An image state outside a dielectric in a parallel magnetic field

The image charge is 0.5, and its plane lies β = 3 behind the wall, so v = 0.125/(z + 3). In atomic units H = −½ d²/dz² + V on the continuum z > 0, with a hard wall at 0 and V = −v + 0.0008z², for B = 0.04 and an orbit centred on the wall. Enclose E, the third level.

Bounds are rounded outwards (lower ones down, upper ones up), and coefficients so as to lower each tangent and raise the parabola. Gaps and percentages come from the printed numbers.

Near 0, v ≈ 1/24 − (1/72)z, and far out v ≈ 0.125/z − 0.375/z². Since V ≥ −0.125/z, the Coulomb level with two nodes, n = 3, gives E ≥ −0.125²/(2·3²) = −1/1152. V is convex in 1/z, so it lies above its tangent at z = 8.6, 0.1747 − 1.087/z. Hence E ≥ 0.1747 − 1.087²/(2·3²) ≥ 0.109. V is concave in z², so it lies below the parabola −0.0116 + 0.0008232z² that touches at z = 12. Its frequency is ω = √0.0016464, so E ≤ −0.0116 + 5.5ω ≤ 0.2116.

Some values, each from the unrounded v:
z | z·v | V | tangent | parabola
0.3 | 0.0114 | −0.0378 | −3.45 | −0.0115
1 | 0.0313 | −0.0305 | −0.912 | −0.0108
3 | 0.0625 | −0.0136 | −0.188 | −0.00419
5 | 0.0781 | 0.00438 | −0.0427 | 0.00898
8 | 0.0909 | 0.0398 | 0.0388 | 0.0411
10 | 0.0962 | 0.0704 | 0.0660 | 0.0707
20 | 0.109 | 0.315 | 0.120 | 0.318
30 | 0.114 | 0.716 | 0.138 | 0.729
50 | 0.118 | 2.00 | 0.153 | 2.05

Temple's E ≥ ⟨H⟩ − variance/(ρ − ⟨H⟩) needs a floor ρ under all but three levels. The tangent at z = 10, with n = 4, gives 0.2377 − 1.674²/(2·4²) ≥ 0.1501, which is below E. Counting nodes in a staircase below V gives ρ = 0.2857.

Lehmann's and Ritz's bounds from z (1 + αz)exp(−αz), with a geometric sequence of α chosen afresh in each row. The moments (uncertified) are Ritz's, and the variance is that of the mixture with the highest Temple bound. Gaps are relative to the last ⟨v⟩.
functions | first α | ratio | ⟨z⟩ | ⟨v⟩ | variance | lower | upper | gap/⟨v⟩ | seconds, given the α
3 | 0.33 | 1.2 | 11.2 | 0.0130 | 0.0045 | 0.12 | 0.26 | 12 | 0.02
4 | 0.4 | 1.2 | 11.1 | 0.0119 | 0.0041 | 0.157 | 0.226 | 6.0 | 0.03
5 | 0.3 | 1.2 | 10.8 | 0.0119 | 0.0026 | 0.180 | 0.219 | 3.4 | 0.03
7 | 0.5 | 1.2 | 10.9 | 0.0114 | 6.6e-4 | 0.2032 | 0.2120 | 0.77 | 0.04
10 | 0.4 | 1.2 | 10.5 | 0.0115 | 2.3e-4 | 0.2070 | 0.2092 | 0.19 | 0.06
14 | 0.3 | 1.2 | 10.5 | 0.0115 | 4.2e-5 | 0.20833 | 0.20858 | 0.022 | 0.08
19 | 0.2 | 1.2 | 10.5 | 0.0115 | 2.5e-6 | 0.208519 | 0.208550 | 0.0027 | 0.06

So 0.208519 ≤ E ≤ 0.208550. Half of the variance comes from z < 20 with three functions, and from z < 18 with 19. Relative to ⟨v⟩, the earlier lower bounds fall short of the best upper one by 1820% (Coulomb) and 866% (tangent).

Varying β:
β | tangent | parabola | lower | upper
1.05 | 0.1066 | 0.2103 | 0.20429 | 0.20450
2.1 | 0.108 | 0.211 | 0.20687 | 0.20711
3 | 0.109 | 0.2116 | 0.208519 | 0.208550
4.2 | 0.1099 | 0.2123 | 0.20973 | 0.20999
8.4 | 0.1125 | 0.2139 | 0.21254 | 0.21282